Which orbitals give the best lower bound from a few operators: 6 electrons in 5 orbitals of oxaziridine with its C–O bond stretched to 1.80 Å

Oxaziridine (CH₃NO, SMILES C1NO1), with its C–O bond stretched from 1.38 to 1.80 Å. Bond lengths in Å: C–H4 1.08. We keep 6 electrons in 5 localized RHF/def2-SVP orbitals, and freeze the other 18. Filled in the mean field: 1 = σ(C–H4), 2 = p(C) + p(O), 3 = p(O). Empty: 4 = σ*(C–O), 5 = σ*(C–H4).

Let a_p and b_p remove an up and a down electron from orbital p, and E_pq = a_p†a_q + b_p†b_q. Then H = Σ h_pq E_pq + ½ Σ (pq|rs) (E_pq E_rs − δ_qr E_ps) is defined by these rounded integrals, with h_pq = h_qp and (pq|rs) = (qp|rs) = (rs|pq). Any others are set to zero. That can drop small repulsion integrals, apart from their mean field, which we add to h. With that and the rounding, this H is only a model of the active space. Energies are in millihartree.
h11 = −2559, h22 = −2870, h33 = −2952, h44 = −2347, h55 = −1610, h12 = −68, h13 = −22, h14 = −100, h15 = −144, h23 = −10, h24 = 257, h25 = −4, h34 = −4, h35 = 14, h45 = −54
(11|11) = 724, (11|22) = 298, (11|33) = 243, (11|44) = 446, (11|55) = 648, (22|22) = 602, (22|33) = 609, (22|44) = 476, (22|55) = 291, (33|33) = 787, (33|44) = 441, (33|55) = 239, (44|44) = 560, (44|55) = 433, (55|55) = 638
(12|12) = 9, (14|14) = 33, (15|15) = 152, (23|23) = 30, (24|24) = 124, (25|25) = 5, (34|34) = 14, (45|45) = 24
(11|13) = −7, (11|14) = 5, (11|15) = 14, (11|23) = 5, (11|24) = 94, (11|25) = 10, (11|35) = 4, (11|45) = 5, (22|12) = 11, (22|13) = 2, (22|14) = 26, (22|15) = 43, (22|24) = −118, (22|25) = −2, (22|34) = 2, (22|35) = −6, (22|45) = 15, (33|12) = 8, (33|13) = 2, (33|14) = 23, (33|15) = 25, (33|24) = −163, (33|25) = −6, (33|34) = 3, (33|35) = −10, (33|45) = 14, (44|12) = 10, (44|14) = 19, (44|15) = 101, (44|24) = 24, (44|25) = 4, (44|45) = 8, (55|13) = −6, (55|14) = 3, (55|15) = −8, (55|23) = 3, (55|24) = 89, (55|25) = 9, (55|35) = 5, (55|45) = 2
(12|14) = 16, (12|15) = 3, (12|24) = 2, (12|25) = 5, (12|45) = 11, (13|14) = 2, (13|15) = 2, (14|15) = 2, (14|24) = −2, (14|25) = 10, (14|45) = 24, (15|24) = 32, (15|25) = −3, (15|35) = −3, (15|45) = −4, (23|34) = −16, (23|45) = 2, (24|25) = 6, (24|35) = 4, (24|45) = −3, (25|45) = 10

E₀ is the lowest energy of this finite-basis H for 6 electrons with total spin 0. ⟨H⟩ is linear in the moments γ_pq = ⟨E_pq⟩ and Γ(pq|rs) = ⟨E_pq E_rs⟩ − δ_qr γ_ps, the spin-free one- and two-electron reduced density matrices (RDMs). As H is real, we can take the state to be real, with γ_pq = γ_qp and Γ(pq|rs) = Γ(rs|pq) = Γ(qp|sr). Minimizing ⟨H⟩ over all values of the moments that meet a chosen set of necessary conditions is a semidefinite program, and gives a lower bound (the variational 2-RDM method, or bootstrap).

Our operators are the excitations E_pq, the triplet excitations M_pq = √6 b_p†a_q, the singlet pairs S_pq = b_q a_p + b_p a_q, the triplet pairs T_pq = √6 a_q a_p, the hole pairs S† and T†, and c_p = √2 a_p and c†. The square roots only clear fractions. Averaging a state over all directions of its spin leaves γ and Γ unchanged, so we always do so, for trial states too. Then γ and Γ determine the averages of our operators' products. Normal ordering gives
⟨E_pq†E_rs⟩ = δ_pr γ_qs + Γ(qp|rs)
⟨S_pq†S_rs⟩ = Γ(pr|qs) + Γ(ps|qr)
⟨T_pq†T_rs⟩ = Γ(pr|qs) − Γ(ps|qr)
For holes, add 2δ_pq w_rs + 2δ_rs w_pq − δ_ps w_rq − δ_rq w_ps to each Γ(pq|rs), where w = δ − γ.

The N-representability conditions that we impose are:
- Sum rules, two for the number of electrons and one for the total spin: Σ γ_pp = 6, Σ_r Γ(pq|rr) = 5γ_pq and Σ_r Γ(pr|rq) = −γ_pq.
- Box bounds: 0 ≤ γ_pp ≤ 2, 0 ≤ Γ(pp|qq) ≤ 4, and any other γ is within ±1 and Γ within ±2.
- ⟨A†A⟩ ≥ 0 for each single operator A above.
- The square O†O has ⟨O†O⟩ ≥ 0 for every real combination O of the operators in a chosen basis, so that their moment matrix ⟨A†B⟩ is positive semidefinite. It has a block for each type of operator, and the constant 1 counts as type E. Complete blocks give the P (S, T), Q (S†, T†) and G (E, M) conditions.

This H is small enough to diagonalize, so we do that first. To make a trial state, we take the main kets of the exact lowest state, and optimize and round their amplitudes. This trial state, which we don't normalize, gives an upper bound. In its kets, pq creates the singlet pair a_p†b_q† + a_q†b_p†, and pp creates a_p†b_p†.
ψ = 200|11 22 33⟩ − 29|11 33 44⟩ − 17|22 33 55⟩ + 9|11 24 33⟩ − 5|15 24 33⟩ − 4|22 33 44⟩ − 3|14 25 33⟩ + 3|33 44 55⟩ − 2|11 22 44⟩ − 2|12 33 44⟩ + 2|15 33 44⟩ − |24 33 55⟩
Its energy is U ≈ −10160.850, and its correlation energy, counted from its first ket, is 34. The orbitals hold 1.98, 1.95, 2.00, 0.05 and 0.02 electrons. By the gap we mean U minus the lower bound, and by a gain or loss a rise or fall of the lower bound. We also solve with complete blocks beforehand, and use that bound and E₀ to judge our progress and decide when to stop.

We start with these operators in the basis:
Complete blocks: M, S†
The bound is then −10388.4.

A complete block is the same condition in any orbitals, but a few operators are not, and nor are the box bounds. We add up to 13 operators in these orbitals, and then start again in delocalized orbitals that span the same space. To set that budget, we made a first run in each set of orbitals, not shown here. Each could go past 13 operators while its gap was still large, but had to stop once it had 25 or more. They added 13 and 13 respectively. We took the smallest number, but at least 13. At each step we look for single operators or small groups that would rule out the current minimizer, and shortlist them, mainly by cheap estimates that use ψ. We try each candidate by solving again, and keep the one that raises the bound most per operator. Those that we show or work through are picked afterwards: the winner, and a sample that favours large gains and violations. Choices are made before rounding, and ties or very near ties are broken arbitrarily. Gains, losses and computed bounds follow from the rounded gaps, so a very small gain or loss shows as zero. Moments, matrix entries, weights and other diagnostics are each rounded from unrounded values, so they can disagree in the last digits, or show as zero when small. Numbers are computed in floating point unless they are called proved. Proved bounds are rounded outwards, and the windows between them come from the printed numbers, as do percentages. By the minimizer we mean the optimal moments, taken near their analytic centre if they aren't unique.

The dual solution is a certificate: it writes ⟨H⟩ as the bound plus nonnegative terms, such as weighted squares. A term's slack is its value in ψ, so the slacks add up to the gap and show where the bound, or ψ, falls short. In a tight certificate, an operator's square can therefore have a large weight only if the operator nearly annihilates ψ. A certificate's split into squares isn't unique, so squares that we quote in different places can come from different splits.

Step 1. The gap is 227.5. We try 22 candidates, and show 11.
Slack in each block or other part of the certificate, leaving out any that rounds to zero: M 145, S† 83.
(a) The minimizer has γ44 = 1.30 (0.05 in ψ) and Γ(23|34) = −1.70 (−0.07 in ψ; coefficient −32 in ⟨H⟩, counting every term with this moment). For A = T23† and B = T34†,
⟨A†A⟩ = 6 − 3γ22 − 3γ33 + Γ(22|33) − Γ(23|32) = 0
⟨A†B⟩ = 3γ24 + Γ(23|34) − Γ(24|33) = −3.43, ⟨B†B⟩ = 6 − 3γ33 − 3γ44 + Γ(33|44) − Γ(34|43) = 0.17
So O = A + B has ⟨O†O⟩ = −6.7, against 0 in ψ.
Adding T23† and T34† gains 201.7.
(b) The minimizer has Γ(23|34) = −1.70 (−0.07 in ψ; coefficient −32 in ⟨H⟩), γ22 = 1.46, γ24 = 0.00, γ44 = 1.30, Γ(23|32) = −0.82 and Γ(34|43) = −0.74. For O = E32 + E34,
⟨O†O⟩ = [γ22 + Γ(23|32)] + [γ44 + Γ(34|43)] + 2[γ24 + Γ(23|34)] = 0.64 + 0.56 − 3.40 = −2.20, against less than 0.01 in ψ.
Adding E32 and E34 gains 87.9.
Gains from other candidates: E11, E24 and E33 → 187.9; E21 and E41 → 31.9; E23 and E43 → 86.5; E24 and E33 → 31.6; E32, E34 and E45 → 88.3; S11, S15 and S55 → 46.0; S15 and S55 → 36.4; T23 and T34 → 26.0; T12† and T14† → 160.7.
We keep T23† and T34†. Since T23† puts an electron into the nearly full p(O), it nearly annihilates ψ, and its square averages to about 0 there. The new certificate has T23† in the square of T23† + 0.59 T34†, with weight 206, and its cross terms with T23† supply −242 of the coefficient −326 of Γ(24|33) in ⟨H⟩.

If a square averages to −v at the minimizer, forcing it up to zero should raise the bound by about kv²/2, where k is its stiffness. A new operator often gains more than that, since it allows other squares too. One extra solve gives the stiffness of every square: 1/k = gᵀ(∇²Φ)⁻¹g, where g is the gradient of that average with respect to the independent moments, and Φ = −μ Σ log det is the interior-point solver's barrier, summed over the blocks and scalar inequalities, at the central path's point with μ = gap/200. These estimates can be a poor guide, so we leave them out of a step's table, or its set of worked examples, if that has an estimate far above the gap.

Step 2. The gap is 25.84. We try 22 candidates, and show 9.
Slack by part: single operators 0.1, M 20.7, S† 5.0.
(a) The minimizer has Γ(15|24) = −0.58 (−0.07 in ψ; coefficient 64 in ⟨H⟩), γ11 = 1.96, γ22 = 1.93, γ55 = 0.04, Γ(15|15) = −0.28, Γ(15|42) = −0.02, Γ(15|51) = 0.00 and Γ(24|42) = 0.01. For O = E15 + 0.3 E42 + 0.1 E51,
⟨O†O⟩ = [γ55 + Γ(15|51)] + 0.09[γ22 + Γ(24|42)] + 0.01[γ11 + Γ(15|51)] + 0.6Γ(15|24) + 0.2Γ(15|15) + 0.06Γ(15|42) = 0.040 + 0.175 + 0.020 − 0.348 − 0.056 − 0.001 = −0.170, against 0.14 in ψ.
Adding E15, E42 and E51 would give the enlarged matrix the lowest eigenvalue −0.16, whose eigenvector's square has stiffness 710, which suggests a gain of 9.1. They gain 15.13.
(b) For O = E15 + 0.3 E42,
⟨O†O⟩ = [γ55 + Γ(15|51)] + 0.09[γ22 + Γ(24|42)] + 0.6Γ(15|24) = 0.040 + 0.175 − 0.348 = −0.133, against 0.15 in ψ.
Adding E15 and E42 would give eigenvalue −0.12 and stiffness 830, so we expect 6.0. They gain 8.46.
(c) The minimizer has Γ(14|25) = 0.35 (−0.01 in ψ; coefficient 20 in ⟨H⟩), Γ(11|22) = 3.87, Γ(12|21) = −1.93, Γ(44|55) = 0.081 and Γ(45|54) = −0.040. For O = T45 − 0.16 T12,
⟨O†O⟩ = [Γ(44|55) − Γ(45|54)] + 0.0256[Γ(11|22) − Γ(12|21)] − 0.32[Γ(14|25) − Γ(15|24)] = 0.121 + 0.148 − 0.298 = −0.029, against 0.13 in ψ.
Adding T12 and T45 would give eigenvalue −0.027 and stiffness 610, so we expect 0.22. They gain 0.51.
Gains from other candidates: E14 and E52 → 0.63; E15, E24 and E42 → 11.41; E24 and E51 → 2.77; E25 and E41 → 0.68; T12, T14 and T45 → 0.64; T12† and T45† → 0.65.
We keep E15, E42 and E51. To see why E15 and E51 go together, note that E15|22 33 55⟩ = E51|11 22 33⟩. These kets have amplitudes −17 and 200 in ψ, so they cancel in E15 + 0.085 E51. Its square averages to 0.0028 in ψ, against 0.017 for E15 alone. The new certificate has E51 in the square of E15 + 0.11 E51 + 0.07 E42, with weight 338, and its cross terms with E51 supply 75 of the coefficient 152 of Γ(15|15) in ⟨H⟩.

Step 3. The gap is 10.71. We try 37 candidates, and show 7.
Terms with most slack, taking at most one from each block: the square of M45 − 0.33 M21 − 0.28 M25 − 0.2 M11 + … with weight 52 has 3.5; the square of E15 + 0.11 E51 + 0.07 E42 with weight 338 has 1.4; the square of S11† + 0.63 S22† − 0.22 S34† + 0.16 S33† + … with weight 60 has 0.8.
(a) The minimizer has Γ(15|55) = 0.013 (0.001 in ψ; coefficient −16 in ⟨H⟩), Γ(15|15) = −0.22 (−0.17 in ψ; coefficient 152 in ⟨H⟩), Γ(11|11) = 1.97, Γ(11|15) = −0.04, Γ(11|55) = 0.00, Γ(15|51) = 0.00 and Γ(55|55) = 0.013. For O = S55 − 0.5 S15 + 0.1 S11,
⟨O†O⟩ = 2Γ(55|55) + 0.25[Γ(11|55) + Γ(15|51)] + 0.02Γ(11|11) − 2Γ(15|55) + 0.4Γ(15|15) − 0.2Γ(11|15) = 0.026 + 0.000 + 0.039 − 0.026 − 0.088 + 0.008 = −0.041, against 0.0015 in ψ.
Adding S11, S15 and S55 would give eigenvalue −0.030 and stiffness 2000, so we expect 0.90. They gain 1.39.
(b) The minimizer has Γ(15|42) = −0.015 (0.015 in ψ; coefficient 64 in ⟨H⟩) and Γ(15|24) = −0.13 (−0.07 in ψ; coefficient 64 in ⟨H⟩). For A = E15, B = E24, C = E42 and D = E51,
⟨A†A⟩ = γ55 + Γ(15|51) = 0.033
⟨A†B⟩ = Γ(15|42) = −0.015, ⟨B†B⟩ = γ44 + Γ(24|42) = 0.070
⟨A†C⟩ = Γ(15|24) = −0.13, ⟨B†C⟩ = Γ(24|24) = −0.32, ⟨C†C⟩ = γ22 + Γ(24|42) = 1.94
⟨A†D⟩ = Γ(15|15) = −0.22, ⟨B†D⟩ = Γ(15|24) = −0.13, ⟨C†D⟩ = Γ(15|42) = −0.01, ⟨D†D⟩ = γ11 + Γ(15|51) = 1.97
So O = A + 0.9B + 0.2C + 0.2D has ⟨O†O⟩ = −0.084, against 0.025 in ψ.
Adding E24 would give eigenvalue −0.045 and stiffness 1000, so we expect 1.0. It gains 1.70.
Gains from other candidates: E24, E35 and E53 → 2.42; T15 and T24 → 0.15; T14† → 0.19; T15† → 0.01; T45† → 0.88.
We keep E24, which moves an electron from σ*(C–O) to p(C) + p(O). Since E24 puts an electron into the nearly full p(C) + p(O), it nearly annihilates ψ, and its square averages to only 0.052 there. The new certificate has E24 in the square of E15 + 0.15 E24 + 0.12 E51 + 0.08 E42, with weight 238.

Step 4. The gap is 9.01. We try 34 candidates, and show 11.
Slack by part: single operators 0.6, E 0.7, M 6.0, S† 1.7.
(a) The minimizer has Γ(24|35) = −0.17 (0.00 in ψ; coefficient 8 in ⟨H⟩). For A = E24, B = E42, C = E53 and D = E51,
⟨A†A⟩ = γ44 + Γ(24|42) = 0.0663
⟨A†B⟩ = Γ(24|24) = −0.3122, ⟨B†B⟩ = γ22 + Γ(24|42) = 1.941
⟨A†C⟩ = Γ(24|35) = −0.1659, ⟨B†C⟩ = Γ(24|53) = −0.007, ⟨C†C⟩ = γ33 + Γ(35|53) = 1.97
⟨A†D⟩ = Γ(15|24) = −0.102, ⟨B†D⟩ = Γ(15|42) = 0.03, ⟨C†D⟩ = γ13 + Γ(15|53) = 0.00, ⟨D†D⟩ = γ11 + Γ(15|51) = 1.97
So O = A + 0.16B + 0.1C + 0.05D has ⟨O†O⟩ = −0.0024, against 0.030 in ψ.
Adding E53 would give eigenvalue −0.0029 and stiffness 2200, so we expect 0.01. It gains 0.02.
(b) The minimizer has Γ(15|44) = −0.037 (−0.008 in ψ; coefficient 202 in ⟨H⟩) and Γ(15|15) = −0.21 (−0.17 in ψ; coefficient 152 in ⟨H⟩). For A = E15, B = E44 and C = E51,
⟨A†A⟩ = γ55 + Γ(15|51) = 0.029
⟨A†B⟩ = Γ(15|44) = −0.037, ⟨B†B⟩ = γ44 + Γ(44|44) = 0.11
⟨A†C⟩ = Γ(15|15) = −0.215, ⟨B†C⟩ = Γ(15|44) = −0.04, ⟨C†C⟩ = γ11 + Γ(15|51) = 1.97
So O = A + 0.3B + 0.1C has ⟨O†O⟩ = −0.0090, against 0.0063 in ψ.
Adding E44 would give eigenvalue −0.011 and stiffness 9700, so we expect 0.59. It gains 1.51.
Gains from other candidates: E31 → 0.04; E35 → 0.72; E44 and E55 → 2.28; E45 → 0.03; S11, S44 and S55 → 1.01; S11 and S55 → 0.65; T14† → 0.21; T15† → 0.01; T45† → 0.85.
We keep E44, which counts the electrons in σ*(C–O). The new certificate has E44 in the square of E15 + 0.14 E44 + 0.13 E24 + 0.11 E51 + …, with weight 272, and its cross terms with E44 supply 88 of the coefficient 202 of Γ(15|44) in ⟨H⟩.

Step 5. The gap is 7.50. We try 33 candidates.
The off-diagonal moments that lower the minimizer's energy most, relative to ψ, are Γ(15|15) = −0.21 (−0.17 in ψ; coefficient 152 in ⟨H⟩), Γ(24|33) = 0.165 (0.149 in ψ; coefficient −326 in ⟨H⟩) and Γ(22|24) = 0.097 (0.088 in ψ; coefficient −236 in ⟨H⟩).
As a check, we then solve for each operator not yet in block E, with these gains: the constant → 0.02; E11 → 0.01; E12 → 0.00; E13 → 0.00; E14 → 0.00; E21 → 0.00; E22 → 0.01; E23 → 0.00; E25 → 0.08; E31 → 0.00; E32 → 0.00; E33 → 0.02; E34 → 0.00; E35 → 0.77; E41 → 0.00; E43 → 0.00; E45 → 0.06; E52 → 0.04; E53 → 0.03; E54 → 0.00; E55 → 0.77.
And for each not yet in block T†: T12† → 0.06; T13† → 0.00; T14† → 0.21; T15† → 0.00; T24† → 0.03; T25† → 0.43; T35† → 0.05; T45† → 0.80.
The best of these is also the best of our candidates. We keep T45†, which puts a triplet pair into σ*(C–O) and σ*(C–H4).

In tables, O combines the new operators, and perhaps some already in the basis, so that its square has a negative average at the minimizer.

Steps 6 and 7, showing only what we keep:
step | gap | add | O | ⟨O†O⟩ | in ψ | gain
6 | 6.70 | E11, E22, E55 | E55 − 0.9 E44 + 0.7 E11 − 0.7 E22 | −0.052 | 0.011 | 2.19
7 | 4.51 | E12, E54 | E12 + 0.6 E54 | −0.015 | 0.015 | 0.67

With 13 operators added, the bound is −10164.69 and the gap is 3.84.

The sum-of-squares certificate for the conditions that we chose, rounded to rational numbers and verified in exact arithmetic, proves E₀ ≥ −10164.70. These are some of its main squares:
weight | operator | slack
353 | E15 + 0.16 E44 − 0.12 E55 + 0.11 E24 + … | 0.23
188 | S11† + 0.1 S15† + 0.09 S55† − 0.05 S13† + … | 0.26
100 | E24 + 0.66 E55 − 0.58 E22 + 0.54 E11 + … | 0.34
Note that S11†|22 33 55⟩ = S55†|11 22 33⟩. These kets have amplitudes −17 and 200 in ψ, so they cancel in S11† + 0.085 S55†. Its square averages to 0.0016 in ψ, against 0.031 for S11† alone.

With the trial state, we have proved −10164.70 ≤ E₀ ≤ −10160.85, a window of 3.85, or 11% of ψ's correlation energy. Our earlier diagonalization gave E₀ ≈ −10161.18, so the lower bound is off by 3.52 and the upper by 0.33.

Now take delocalized orbitals. In terms of the first set of orbitals χ, they are:
1 = σ(C–H4) ≈ 0.99χ1 + 0.14χ2 + 0.08χ3
2 = [p(C) + p(O)] − p(O) ≈ 0.52χ2 − 0.85χ3
3 = [p(C) + p(O)] + p(O) ≈ −0.16χ1 + 0.84χ2 + 0.51χ3
4 = σ*(C–O) ≈ χ4
5 = σ*(C–H4) ≈ χ5
The integrals are rounded afresh, so E₀ may change a little:
h11 = −2590, h22 = −2924, h33 = −2867, h44 = −2345, h55 = −1613, h12 = −13, h13 = −119, h14 = −58, h15 = −143, h23 = 42, h24 = 139, h25 = −13, h34 = 230, h35 = 32, h45 = −64
(11|11) = 700, (11|22) = 266, (11|33) = 312, (11|44) = 449, (11|55) = 637, (22|22) = 729, (22|33) = 607, (22|44) = 451, (22|55) = 251, (33|33) = 616, (33|44) = 462, (33|55) = 291, (44|44) = 559, (44|55) = 433, (55|55) = 638
(12|12) = 3, (13|13) = 32, (14|14) = 34, (15|15) = 147, (23|23) = 39, (24|24) = 45, (34|34) = 91, (35|35) = 10, (45|45) = 24
(11|12) = 6, (11|13) = −68, (11|14) = 23, (11|15) = 18, (11|23) = 20, (11|24) = 45, (11|25) = 3, (11|34) = 73, (11|35) = 10, (11|45) = 6, (22|12) = −2, (22|13) = 66, (22|15) = 29, (22|23) = −46, (22|24) = −93, (22|25) = 3, (22|34) = −123, (22|35) = −15, (22|45) = 16, (33|13) = 60, (33|14) = 2, (33|15) = 34, (33|23) = −35, (33|24) = −55, (33|25) = 3, (33|34) = −114, (33|35) = −14, (33|45) = 15, (44|12) = 7, (44|13) = 12, (44|14) = 21, (44|15) = 100, (44|23) = 15, (44|24) = 12, (44|25) = 2, (44|34) = 17, (44|35) = −14, (44|45) = 9, (55|12) = 4, (55|13) = −63, (55|14) = 16, (55|15) = −6, (55|23) = 21, (55|24) = 46, (55|25) = 2, (55|34) = 74, (55|35) = 13
(12|13) = 3, (12|14) = 7, (12|15) = 2, (12|23) = 6, (12|34) = 2, (12|35) = 2, (12|45) = 5, (13|14) = 12, (13|15) = 8, (13|23) = −9, (13|24) = −16, (13|25) = 2, (13|34) = −33, (13|45) = 12, (14|15) = 7, (14|23) = 3, (14|24) = 7, (14|25) = 5, (14|34) = 8, (14|35) = 9, (14|45) = 24, (15|23) = 9, (15|24) = 17, (15|34) = 27, (15|35) = −27, (23|24) = 5, (23|34) = 20, (24|34) = 49, (24|45) = −2, (25|35) = 2, (25|45) = 5, (34|35) = 2, (34|45) = −7, (35|45) = 9

As before, we first diagonalize H, solve with complete blocks, and make a trial state:
ψ = 500|11 22 33⟩ − 54|11 22 44⟩ − 40|22 33 55⟩ + 31|11 23 44⟩ − 24|11 33 44⟩ + 19|11 22 34⟩ + 13|11 24 33⟩ − 10|22 33 44⟩ − 9|13 22 55⟩ + 6|13 22 45⟩ − 6|15 24 33⟩ + 5|22 44 55⟩ + 4|12 33 44⟩ + 4|13 22 44⟩ − 4|15 22 34⟩ − 3|11 22 55⟩ − 3|14 25 33⟩ − 3|15 22 33⟩ + 3|15 22 44⟩ − 3|23 44 55⟩ − 2|15 23 44⟩ − 2|22 33 45⟩
Its energy is U ≈ −10159.049, and its correlation energy, counted from its first ket, is 34. The orbitals hold 1.98, 1.99, 1.96, 0.05 and 0.02 electrons.

With the same starting basis, the bound is −10417.1.

Step 1. The gap is 258.1. We try 22 candidates, and show 7.
Slack by part: M 166, S† 92.
add | lowest eigenvector of the enlarged matrix | eigenvalue −v | eigenvector's square in ψ | k | kv²/2 | gain
E11, E22, E43 | 0.6 E43 − 0.6 E22 + 0.5 E11 | −1.3 | 0.81 | 150 | 127 | 100.9
E23, E24, E43 | 0.7 E23 + 0.6 E24 + 0.4 E43 | −1.0 | 0.23 | 400 | 200 | 105.3
E32, E42 | 0.7 E32 + 0.7 E42 | −0.65 | 0.92 | 240 | 51 | 41.2
S15, S55 | 0.8 S15 − 0.6 S55 | −0.40 | 0.009 | 410 | 33 | 34.5
T12†, T23† | 0.8 T23† − 0.6 T12† | −0.58 | <0.001 | 80 | 13 | 19.6
T23†, T24† | 0.7 T23† − 0.7 T24† | −2.6 | <0.01 | 110 | 372 | 219.5
T23†, T24†, T34† | 0.7 T23† − 0.6 T24† + 0.3 T34† | −3.0 | <0.01 | 120 | 540 | 231.9
We keep T23† and T24†.

Step 2. The gap is 38.6. We try 22 candidates, and show 8.
Terms with most slack: the square of S11† − 0.61 S15† − 0.55 S13† + 0.25 S55† + … with weight 106 has 10; the square of M24 − 0.87 M35 − 0.85 M15 + 0.77 M34 + … with weight 24 has 8.
Off the diagonal, the energy is lowered most by Γ(15|15) = −0.36 (−0.16 in ψ; coefficient 147 in ⟨H⟩), Γ(15|44) = −0.15 (−0.01 in ψ; coefficient 200 in ⟨H⟩) and Γ(13|22) = −0.18 (0.00 in ψ; coefficient 132 in ⟨H⟩).
add | eigenvector | −v | in ψ | k | kv²/2 | gain
E11, E24, E33 | 0.7 E24 − 0.5 E33 + 0.5 E11 | −0.14 | 0.026 | 250 | 2.5 | 5.6
E24, E34, E51 | 0.8 E34 + 0.6 E24 + 0.3 E51 | −0.084 | 0.16 | 330 | 1.2 | 1.4
E31, E45 | 0.8 E45 − 0.5 E31 | −0.074 | 0.034 | 250 | 0.7 | 1.2
S11, S15, S55 | 0.8 S55 − 0.6 S15 + 0.1 S11 | −0.14 | 0.032 | 450 | 4.4 | 7.4
T15, T35 | 0.9 T15 − 0.5 T35 | −0.081 | 0.0044 | 440 | 1.4 | 2.5
T13† | 0.8 T23† + 0.6 T13† − 0.2 T24† | −0.11 | <0.001 | 210 | 1.3 | 3.1
T14† | 0.7 T14† + 0.6 T23† − 0.4 T24† | −0.26 | 0.021 | 110 | 3.7 | 5.7
T34† | 0.7 T34† + 0.6 T23† − 0.3 T24† | −0.41 | 0.001 | 84 | 7.1 | 12.4
We keep T34†.

Step 3. The gap is 26.24. We try 22 candidates, and show 10.
Slack by part: single operators 0.1, M 20.1, S† 5.9, T† 0.1.
Terms with most slack: the square of M35 + 0.69 M25 + 0.5 M15 − 0.26 M45 + … with weight 68 has 9; the square of S11† − 0.67 S13† − 0.19 S15† + 0.17 S55† + … with weight 126 has 2.9.
(a) The minimizer has Γ(15|34) = −0.47 (−0.05 in ψ; coefficient 54 in ⟨H⟩). For A = E15, B = E34, C = E43 and D = E51,
⟨A†A⟩ = γ55 + Γ(15|51) = 0.05
⟨A†B⟩ = Γ(15|43) = −0.02, ⟨B†B⟩ = γ44 + Γ(34|43) = 0.06
⟨A†C⟩ = Γ(15|34) = −0.47, ⟨B†C⟩ = Γ(34|34) = −0.24, ⟨C†C⟩ = γ33 + Γ(34|43) = 1.93
⟨A†D⟩ = Γ(15|15) = −0.28, ⟨B†D⟩ = Γ(15|34) = −0.47, ⟨C†D⟩ = Γ(15|43) = −0.02, ⟨D†D⟩ = γ11 + Γ(15|51) = 1.96
So O = A + 0.9B + 0.3C + 0.3D has ⟨O†O⟩ = −0.42, against 0.15 in ψ.
Adding E15, E34, E43 and E51 would give eigenvalue −0.22 and stiffness 220, so we expect 5.3. They gain 9.14.
(b) The minimizer has γ44 = 0.077 (0.049 in ψ) and Γ(13|45) = 0.03 (−0.01 in ψ; coefficient 24 in ⟨H⟩). For A = T14† and B = T35†,
⟨A†A⟩ = 6 − 3γ11 − 3γ44 + Γ(11|44) − Γ(14|41) = 0.007
⟨A†B⟩ = Γ(13|45) − Γ(15|43) = 0.058, ⟨B†B⟩ = 6 − 3γ33 − 3γ55 + Γ(33|55) − Γ(35|53) = 0.07
So O = A − 0.6B has ⟨O†O⟩ = −0.037, against 0.11 in ψ.
Adding T14† and T35† would give eigenvalue −0.037 and stiffness 340, so we expect 0.23. They gain 0.85, and separately they gain 0.38 and 0.12.
Gains from other candidates: E15, E34 and E51 → 5.22; E15, E42 and E43 → 5.91; E21, E31 and E45 → 0.57; E24 and E51 → 0.42; E25, E35 and E41 → 1.02; T12† and T45† → 0.93; T14† → 0.38; T15† → 0.14.
We keep E15, E34, E43 and E51. Note that E15|22 33 55⟩ = E51|11 22 33⟩. These kets have amplitudes −40 and 500 in ψ, so they cancel in E15 + 0.08 E51. Its square averages to 0.0033 in ψ, against 0.016 for E15 alone. The new certificate has E51 in the square of E15 + 0.44 E34 + 0.15 E51 + 0.11 E43, with weight 96, and its cross terms with E51 supply 13 of the coefficient 54 of Γ(15|34) in ⟨H⟩.

Step 4. The gap is 17.10. We try 34 candidates.
Slack by part: single operators 0.4, E 1.4, M 11.5, S† 3.7, T† 0.1.
Terms with most slack: the square of M25 + 0.66 M15 + 0.44 M45 − 0.21 M24 + … with weight 50 has 3.9; the square of S11† − 0.97 S13† − 0.35 S12† − 0.26 S15† + … with weight 76 has 1.7; the square of E15 + 0.44 E34 + 0.15 E51 + 0.11 E43 with weight 96 has 1.4.
Off the diagonal, the energy is lowered most by Γ(24|33) = 0.21 (0.09 in ψ; coefficient −110 in ⟨H⟩), Γ(22|24) = 0.11 (0.05 in ψ; coefficient −186 in ⟨H⟩), Γ(15|15) = −0.25 (−0.16 in ψ; coefficient 147 in ⟨H⟩) and Γ(15|24) = −0.41 (−0.03 in ψ; coefficient 34 in ⟨H⟩).
As a check, we then solve for each operator not yet in block E, with these gains: the constant → 0.03; E11 → 0.03; E12 → 0.13; E13 → 0.06; E14 → 0.07; E21 → 0.01; E22 → 0.11; E23 → 0.03; E24 → 3.23; E25 → 0.03; E31 → 0.21; E32 → 0.27; E33 → 0.07; E35 → 0.05; E41 → 0.08; E42 → 4.98; E44 → 1.76; E45 → 0.03; E52 → 0.02; E53 → 0.29; E54 → 0.11; E55 → 0.03.
And for each not yet in block T†: T12† → 1.94; T13† → 0.39; T14† → 1.02; T15† → 0.05; T25† → 0.03; T35† → 0.01; T45† → 0.08.
The best of these is also the best of our candidates. We keep E42.

Step 5. The gap is 12.12. We try 34 candidates, and show 10.
Terms with most slack: the square of M45 − 0.23 M35 − 0.18 M21 + 0.14 M23 + … with weight 62 has 3.0; the square of E15 + 0.31 E34 + 0.13 E51 + 0.08 E43 + … with weight 142 has 1.4; the square of S11† − 0.92 S13† − 0.32 S15† + 0.27 S34† + … with weight 73 has 1.4.
Off the diagonal, the energy is lowered most by Γ(15|15) = −0.24 (−0.16 in ψ; coefficient 147 in ⟨H⟩), Γ(22|34) = 0.17 (0.13 in ψ; coefficient −246 in ⟨H⟩) and Γ(15|44) = −0.04 (−0.01 in ψ; coefficient 200 in ⟨H⟩).
add | eigenvector | −v | in ψ | k | kv²/2 | gain
E13 | 0.9 E15 + 0.3 E34 − 0.2 E13 + 0.1 E51 + … | −0.0014 | 0.0090 | 30000 | 0.03 | 0.12
E13, E22, E24 | 0.6 E24 + 0.5 E15 − 0.4 E13 + 0.4 E34 + … | −0.029 | 0.012 | 1700 | 0.71 | 1.53
E35 | 0.8 E15 + 0.6 E35 + 0.08 E51 + 0.05 E34 + … | −0.0081 | 0.0041 | 2800 | 0.09 | 0.23
E44 | 0.9 E15 + 0.3 E44 + 0.2 E34 + 0.1 E51 + … | −0.012 | 0.012 | 7000 | 0.50 | 1.20
E54 | 0.9 E15 + 0.4 E34 − 0.2 E54 + 0.1 E51 + … | −0.0017 | 0.010 | 38000 | 0.05 | 0.17
S11, S13, S55 | S55 + 0.1 S11 − 0.08 S13 | −0.033 | 0.010 | 2100 | 1.1 | 1.42
S11, S15, S55 | 0.8 S55 − 0.5 S15 + 0.1 S11 | −0.034 | 0.0084 | 1400 | 0.81 | 1.14
T15, T35 | 0.9 T15 − 0.5 T35 | −0.029 | 0.0047 | 1500 | 0.63 | 1.40
T12† | 0.6 T23† − 0.6 T12† − 0.4 T24† + … | −0.065 | 0.0002 | 370 | 0.78 | 2.29
T14† | 0.7 T23† + 0.6 T14† − 0.4 T24† − 0.1 T34† | −0.042 | 0.015 | 600 | 0.53 | 1.04
We keep T12†.

Steps 6 to 9, showing only what we keep:
step | gap | add | O | ⟨O†O⟩ | in ψ | gain
6 | 9.83 | T14† | T23† + 0.7 T14† | −0.037 | 0.021 | 1.24
7 | 8.59 | E44 | E15 + 0.3 E44 + 0.1 E51 | −0.0077 | 0.0079 | 1.41
8 | 7.18 | E55 | E15 − 0.4 E55 + 0.3 E44 + 0.1 E51 + 0.03 E42 | −0.0031 | 0.013 | 0.47
9 | 6.71 | E53 | E15 + 0.1 E44 + 0.1 E51 + 0.04 E42 + 0.04 E43 − 0.03 E53 | −0.00065 | 0.0033 | 0.42

With 13 operators added, the bound is −10165.34 and the gap is 6.29.

The sum-of-squares certificate for the conditions that we chose, rounded to rational numbers and verified in exact arithmetic, proves E₀ ≥ −10165.35. These are some of its main squares:
weight | operator | slack
297 | E15 − 0.17 E55 + 0.13 E44 + 0.12 E34 + … | 0.9
154 | S11† − 0.24 S13† − 0.2 S15† + 0.13 S33† + … | 0.5
39 | M34 − 0.33 M31 + 0.32 M44 − 0.31 M15 + … | 0.4

With the trial state, we have proved −10165.35 ≤ E₀ ≤ −10159.04, a window of 6.31, or 19% of ψ's correlation energy. Our earlier diagonalization gave E₀ ≈ −10159.25, so the lower bound is off by 6.10 and the upper by 0.21.

Each set of orbitals has its own trial state, and complete blocks would leave them gaps of 1.854 and 1.705. So to compare them, we give how far each gap is above that:
operators added, at most | localized orbitals | delocalized orbitals
0 | 225.6 | 256.4
3 | 23.99 | 24.53
5 | 8.86 | 24.53
8 | 4.85 | 10.41
10 | 4.85 | 6.88
13 | 1.99 | 4.58